Bounds on the lowest ²Σ⁺ and ⁴Σ⁺ levels of He₃³⁺ beside a charge −1/2 (line, R = 1.25 bohr)

Three electrons move in the continuum around fixed point charges: He(1), He(2), He(3) and X lie on a line in that order, with spacing R, where R = 1.25. In atomic units Ĥ = h₁ + h₂ + h₃ + 1/r₁₂ + 1/r₁₃ + 1/r₂₃, with h = −∇²/2 − 2/r_He(1) − 2/r_He(2) − 2/r_He(3) + (1/2)/r_X. Energies omit the Coulomb energy among the centres, −1/1.25 + 2·4/1.25 − 1/2.5 + 4/2.5 − 1/3.75 ≈ 6.533. The point group is C∞v, of whose rotations about the z axis only multiples of 45° are used to sort the states. In each of the sectors ²Σ⁺ (totally symmetric) and ⁴Σ⁺, the levels are E₀ ≤ E₁ ≤ …, with each multiplet counted once. Enclose E₀.

Bounds are rounded outwards (lower ones and ρ down, upper ones up). Percentage gaps come from the printed numbers.

The simplest bound drops the negative charge, which only repels the electrons, and unites the other centres. With the hydrogen-like g_A = −∇²/2 − 6/r_A, h ≥ (1/3)g_He(1) + (1/3)g_He(2) + (1/3)g_He(3), so dropping the electrons' own repulsion and filling each g's shells gives at least −40.5 for doublets (1s² 2s) and −27 for quartets (1s 2s 2p). The states of h below −0.69 are counted by the eigenvalues above 1 of its Birman–Schwinger kernel. Expanding that in 2024 Sturmians, with a bound on the rest, shows that eigenvalue number 32 is at most 0.977, so there are only 31: 11×σ + 6×π + 3×δ + φ. Gaussian orbitals |i⟩ approximate those, and 3×π + 4×σ + δ more allow for correlation. Bounds on their residuals prove h ≥ Σ eᵢ|i⟩⟨i| − 0.69(1 − P), where P projects on all 43. These are the main ones used below, with their radius about the centre of |charge|, their mean inverse distance from each kind of centre (which shows where they sit) and their e:

orbital | √⟨r²⟩ | ⟨1/r_He(1)⟩ | ⟨1/r_He(2)⟩ | ⟨1/r_He(3)⟩ | ⟨1/r_X⟩ | e
1σ | 0.930 | 1.00 | 1.87 | 0.87 | 0.41 | −5.133
2σ | 1.39 | 1.41 | 0.88 | 1.18 | 0.46 | −4.081
3σ | 1.41 | 1.04 | 1.24 | 1.34 | 0.55 | −3.192
1π | 1.57 | 0.65 | 0.83 | 0.60 | 0.37 | −2.500
4σ | 2.2 | 0.57 | 0.63 | 0.52 | 0.33 | −1.951
5σ | 2.8 | 0.61 | 0.50 | 0.40 | 0.32 | −1.593
1δ | 2.5 | 0.44 | 0.49 | 0.42 | 0.31 | −1.434
6σ | 3.1 | 0.39 | 0.47 | 0.51 | 0.42 | −1.270
1φ | 3.8 | 0.30 | 0.31 | 0.29 | 0.24 | −0.889

Without repulsion a configuration has its bare energy, the sum of its e. Bazley's projection restores part of the repulsion: by Cauchy–Schwarz, 1/r₁₂ is at least the operator that is (Q r₁₂ Q)⁻¹ on a set Q of orbital pairs and 0 elsewhere. One use of it is to split Ĥ into pairs, as half the sum of hᵢ + hⱼ + 2/rᵢⱼ. Each term is then above −8.012 (³Σ⁺) as a triplet and −8.397 (¹Σ⁺) as a singlet. That gives (3/4)(−8.012 − 8.397) ≥ −12.307 for doublets, which have on average 3/2 pairs of each kind, and (3/2)(−8.012) ≥ −12.018 for quartets, whose three pairs are all triplets. With the three projected repulsions kept together, a state with an electron outside P is only known to lie above the other two electrons' bound plus that electron's −0.69. That is a ceiling on the bounds, at −9.248 − 0.69 = −9.938 for doublets and −8.593 − 0.69 = −9.283 for quartets. With all pairs in Q, the sectors with the lowest bounds are:

sector | lowest configuration | bare | configurations | E₀ ≥
²Σ⁺ | (1σ)² 2σ | −5.133 − 5.133 − 4.081 = −14.347 | 2990 | −11.942
²Π | (1σ)² 1π | −5.133 − 5.133 − 2.500 = −12.766 | 4382 | −10.514
²Δ | (1σ)² 1δ | −5.133 − 5.133 − 1.434 = −11.700 | 3284 | ceiling
²Φ | (1σ)² 1φ | −5.133 − 5.133 − 0.889 = −11.155 | 2238 | ceiling
²Σ⁻ | 1σ (1π)² | −5.133 − 2.500 − 2.500 = −10.133 | 1870 | ceiling
⁴Σ⁺ | 1σ 2σ 3σ | −5.133 − 4.081 − 3.192 = −12.406 | 1265 | −10.568
⁴Π | 1σ 2σ 1π | −5.133 − 4.081 − 2.500 = −11.714 | 2070 | −9.930
⁴Δ | 1σ 2σ 1δ | −5.133 − 4.081 − 1.434 = −10.648 | 1523 | ceiling
⁴Σ⁻ | 1σ (1π)² | −5.133 − 2.500 − 2.500 = −10.133 | 1020 | ceiling
⁴Φ | 1σ 2σ 1φ | −5.133 − 4.081 − 0.889 = −10.103 | 1030 | ceiling

The next bare energies in ²Σ⁺ are (1σ)² 3σ at −13.458, 1σ (2σ)² at −13.295 and 1σ 2σ 3σ at −12.406. The next bare energies in ⁴Σ⁺ are 1σ 2σ 4σ at −11.165, 1σ 2σ 5σ at −10.807 and 1σ 2σ 6σ at −10.484. With Q limited to pairs of the lowest orbitals (42 s in all), the ceiling and the first two levels' bounds are:

orbitals | ²Σ⁺ ceiling | E₀ ≥ | E₁ ≥ | ⁴Σ⁺ ceiling | E₀ ≥ | E₁ ≥
2 | −10.047 | −12.550 | −12.156 | −9.338 | −11.841 | −10.600
3 | −10.011 | −12.090 | −11.356 | −9.310 | −10.697 | −10.572
5 | −10.004 | −12.082 | −11.353 | −9.310 | −10.697 | −10.572
8 | −9.993 | −12.065 | −11.340 | −9.308 | −10.694 | −10.212
13 | −9.988 | −12.044 | −11.319 | −9.301 | −10.672 | −9.882
18 | −9.982 | −12.033 | −11.304 | −9.299 | −10.649 | −9.664
31 | −9.979 | −12.023 | −11.293 | −9.296 | −10.637 | −9.658
38 | −9.969 | −12.000 | −11.272 | −9.294 | −10.625 | −9.648
43 | −9.938 | −11.942 | −11.212 | −9.283 | −10.568 | −9.628

For a normalized ψ of K symmetrized correlated Gaussians, λ = ⟨Ĥ⟩ is an upper bound and r = (Ĥ − λ)ψ is the residual. If λ < ρ ≤ E₁, then (Ĥ − E₀)(Ĥ − ρ) ≥ 0, which gives Temple's E₀ ≥ λ − ‖r‖²/(ρ − λ). Even with half its kinetic energy, h is certified to stay above −7.7. So with T the electrons' kinetic energy and any s > 0, Ĥ + c ≥ (T + s)/2 for c = 23.1 + s/2. Dividing the product by Ĥ + c discounts the residual's short wavelengths, and gives the weighted bound E₀ ≥ λ − μ(ρ + c)/(ρ − λ) for a certified μ ≥ 2⟨r|(T + s)⁻¹|r⟩. Both norms are rounded up far enough to cover the rounding of λ.

²Σ⁺ has ρ = −11.212, s = 5 and c = 25.6:

K | λ | ‖r‖² | μ | Temple's bound | weighted bound | seconds
4 | −11.420 | 14.6 | 0.457 | −81.7 | −43.033 | 0.3
8 | −11.628 | 12.4 | 0.302 | −41.5 | −22.074 | 0.6
16 | −11.768 | 9.73 | 0.152 | −29.3 | −15.702 | 1.5
32 | −11.826 | 6.97 | 0.0643 | −23.2 | −13.333 | 3.7
64 | −11.852 | 4.10 | 0.0210 | −18.26 | −12.325 | 12
128 | −11.860 | 2.47 | 0.00567 | −15.68 | −11.986 | 46
256 | −11.8622 | 1.28 | 0.00132 | −13.84 | −11.8915 | 180

In the last row ρ − λ = 0.6502, so the weighted bound subtracts 0.00132·14.388/0.6502 ≤ 0.0293.

⁴Σ⁺ has ρ = −9.628, s = 5 and c = 25.6:

K | λ | ‖r‖² | μ | Temple's bound | weighted bound | seconds
4 | −10.302 | 16.5 | 0.341 | −34.8 | −18.383 | 0.3
8 | −10.413 | 11.0 | 0.157 | −24.5 | −13.608 | 0.5
16 | −10.485 | 9.07 | 0.0754 | −21.1 | −11.891 | 1.3
32 | −10.516 | 5.44 | 0.0288 | −16.65 | −11.035 | 4.1
64 | −10.528 | 3.32 | 0.00864 | −14.22 | −10.682 | 14
128 | −10.5321 | 1.70 | 0.00217 | −12.42 | −10.5705 | 49
256 | −10.53291 | 0.910 | 0.000505 | −11.54 | −10.54183 | 200

In the last row ρ − λ = 0.90491, so the weighted bound subtracts 0.000505·15.972/0.90491 ≤ 0.00892.

Here are the lower bounds together. In brackets is each one's gap to the best upper bound, relative to the ionization energy (the ion's ground energy, from a separate trial function, less this level's upper bound: −9.199 + 11.862 = 2.663 for ²Σ⁺) and the mean electron repulsion (1.807 for ⁴Σ⁺).

method | ²Σ⁺ | ⁴Σ⁺
united positive centres | −40.5 (1075%) | −27 (911%)
bare | −14.347 (93%) | −12.406 (104%)
pairs | −12.307 (17%) | −12.018 (82%)
Bazley, 43 orbitals | −11.942 (3.0%) | −10.568 (1.9%)
Temple | −13.84 (74%) | −11.54 (56%)
weighted | −11.8915 (1.1%) | −10.54183 (0.49%)
E₀ ∈ | [−11.8915, −11.8622] | [−10.54183, −10.53291]

⁴Σ⁺ − ²Σ⁺ is in [1.32037, 1.35859], and the first row whose bound on ⁴Σ⁺ proves that order is "Bazley, 43 orbitals". The lowest doublet is ²Σ⁺, as the same methods give ²Π ≥ −10.514 and at least −9.938 in every other sector. The lowest quartet is ⁴Σ⁺, as the same methods give ⁴Π ≥ −9.930 and at least −9.283 in every other sector. The last trial functions have these means, which are not bounds (Σ runs over the electrons or their pairs, and equivalent centres are averaged):

state | kinetic energy | r₁₂ | Σ1/rᵢⱼ | Σ1/r_He(1) | Σ1/r_He(2) | Σ1/r_He(3) | Σ1/r_X
²Σ⁺ | 6.047 | 1.69 | 2.265 | 3.336 | 4.013 | 3.071 | 1.331
⁴Σ⁺ | 7.887 | 1.98 | 1.807 | 3.342 | 3.820 | 3.312 | 1.438